Is there a gap in a weighted Fredkin chain?

Each site of an infinite chain has the states |u⟩, |d⟩, and H = Σhᵢ, where hᵢ acts on 3 consecutive sites as P₁ + P₂ + P₃, with orthogonal projectors on
P₁: |udu⟩ − 3|uud⟩
P₂: 2|dud⟩ − |udd⟩
P₃: the span of |duu⟩, |ddu⟩
Bound Δ, the infimum of the positive spectrum over all finite defects and domain walls between zero-energy states.

All bounds are rounded outwards (lower ones down, upper ones up). The percentage width comes from the printed bounds, as does the percentage after “at least”, which is rounded down.

The moves conserve the count N(d). Up to period 3, the repeating patterns on which no term acts are u and d.

Upper bounds. H maps a finite defect in such patterns only to other shapes and positions of it, and any positive level among these is at least Δ (z is the Bloch phase per step, tried at ±1). A search of hundreds of defects for low levels gave these examples:
- …uuu d uuu… only hops, in steps of 1. On it 10H = 20 − 3z − 3z⁻¹. At z = 1 this is 7/5.
- …ddd u ddd… only hops, in steps of 1. On it 5H = 10 − 2z − 2z⁻¹. At z = 1 this is 6/5.
- …uuu ddd… reaches more than 1000 shapes. Keeping 3, 10, 40, 200, 1000 of them, always adding the narrowest neighbour (widths up to 3, 5, 7, 9, 11), and minimizing ⟨H²⟩/⟨H⟩, which ignores zero modes, gives Δ ≤ 0.764, 0.68574, 0.685402, 0.685401, 0.685401.

On 4 sites, h₁+h₂ splits the strings on which it acts into connected classes:
uuud uudu uduu: [[9,−3,0], [−3,10,−3], [0,−3,11]]/10, characteristic polynomial (x − 1)(100x² − 200x + 81), eigenvalues (10 − √19)/10, 1, (10 + √19)/10
uudd udud: [[11,−7], [−7,9]]/10, characteristic polynomial 2x² − 4x + 1, eigenvalues (2 − √2)/2, (2 + √2)/2
uddu duud dudu: [[12,0,−4], [0,19,−3], [−4,−3,9]]/10, characteristic polynomial (x − 2)(50x² − 100x + 41), eigenvalues (10 − 3√2)/10, (10 + 3√2)/10, 2
uddd dudd ddud: [[1,−2,0], [−2,5,−2], [0,−2,9]]/5, characteristic polynomial (x − 1)(25x² − 50x + 1), eigenvalues (5 − 2√6)/5, 1, (5 + 2√6)/5
duuu (and 1 more with this spectrum): 1
dduu: 2

On 5 sites, h₁+h₂+h₃ has these lowest classes:
uuuud uuudu uuduu uduuu: [[9,−3,0,0], [−3,10,−3,0], [0,−3,20,−3], [0,0,−3,11]]/10, characteristic polynomial (x − 1)(50x³ − 200x² + 236x − 81), eigenvalues 0.612, 1, 1.22, 2.17
uuudd uudud uuddu uduud ududu: [[11,−7,0,0,0], [−7,18,0,−3,0], [0,0,21,0,−7], [0,−3,0,20,−3], [0,0,−7,−3,10]]/10, eigenvalues 0.590, 0.666, 1.87, 2.36, …
uuddd ududd uddud duudd dudud: [[11,−7,0,0,0], [−7,11,−4,0,0], [0,−4,20,0,−4], [0,0,0,21,−7], [0,0,−4,−7,17]]/10, characteristic polynomial 625x⁵ − 5000x⁴ + 14900x³ − 20225x² + 12016x − 2282, eigenvalues 0.345, 1.06, 1.66, 2.20, …
udddu duddu dduud ddudu: [[12,−4,0,0], [−4,20,0,−4], [0,0,29,−3], [0,−4,−3,19]]/10, characteristic polynomial 250x⁴ − 2000x³ + 5715x² − 6860x + 2896, eigenvalues 1.00, 1.62, 2.38, 3.00
udddd duddd ddudd dddud: [[1,−2,0,0], [−2,5,−2,0], [0,−2,10,−2], [0,0,−2,9]]/5, characteristic polynomial (x − 1)(25x³ − 100x² + 97x − 2), eigenvalues 0.0211, 1, 1.59, 2.39
duuuu (and 1 more with this spectrum): 1

A short certificate, checked exactly, is M = 0.35{h₁,h₂} + 0.65{h₂,h₃} + {h₁,h₃} + ΣᵢΣ_P aᵢ(P) Pᵢ ≥ 0, where h = ΣP:
projector | a₁, a₂, a₃ | 1 − Σa
P₁ | 0.23, 0.25, 0.2 | 0.32
P₂ | 0.1, 0.7, −0.12 | 0.32
P₃ | 0.3, 0.3, 0.08 | 0.32
The anticommutators have total weight 1 at each distance up to 2, as in H², and farther terms commute and have products ≥ 0. So the translates of M add up to at most H² − 0.32H, and Δ ≥ 0.32.

Lower bounds. Let εₘ be the least nonzero level of m consecutive terms with open ends. Terms more than 2 apart commute, so their products are ≥ 0, and ‖h‖ ≤ 1. Squaring the block and adding its translates, as Knabe did, then gives Δ ≥ (mεₘ − 2²)/(m − 2), which no length below makes positive. More flexibly, a semidefinite program makes Σᵢⱼhᵢhⱼ/(m − |i − j|) − γΣhᵢ/m + Y⊗1 − 1⊗Y ≥ 0 on the block, where Y acts on the excited states of m − 1 terms, within each class of strings that they connect. Over all translates Y cancels and only distant products are missing, so H² ≥ γH and Δ ≥ γ.
m | largest matrix | εₘ ≥ | in the class of | unknowns in Y | γ | seconds
3 | 5 | 0.0210 | udddd | 24 | 0.598 | 0.04
4 | 9 | 0.0211 | uddddd | 74 | 0.6804 | 0.05
5 | 14 | 0.0211 | udddddd | 230 | 0.68443 | 0.09
6 | 28 | 0.0211 | uddddddd | 762 | 0.685346 | 0.3
7 | 48 | 0.0211 | udddddddd | – | not run | 0.03
8 | 90 | 0.0211 | uddddddddd | – | not run | 0.06
9 | 165 | 0.0211 | udddddddddd | – | not run | 0.1

What mattered at m = 6. Each version of that inequality is limited by a worst block state (uncertified), whose products at distance 0, 1, … add up to about the best γ, in units of its energy. With Y = 0 it has 43, 55, 2, <1, ≈0, ≈0% of its energy on successive terms, whereas Y forces equal shares.
version | % of its energy in the leading parts of h | products by distance | γ
Y = 0 | P₂: 64, P₃: 36 | 1.000, −1.265, 0.114, ≈0, ≈0, ≈0 | none
no products beyond distance 2 | P₁: 92, P₂: 6, P₃: 2 | 1.000, −0.464, 0.073 | 0.609
full | P₁: 94, P₂: 3, P₃: 3 | 1.000, −0.444, 0.067, 0.059, 0.003, 0.001 | 0.685346

So 0.685346 ≤ Δ ≤ 0.685401, a width of 0.0080% of the upper bound. The level ε₉ ≤ 0.0212, with 44, 54, 2, <1, ≈0, ≈0, ≈0, ≈0, ≈0% of its energy on successive terms, lies at least 96% below Δ: the ends put it inside the bulk gap.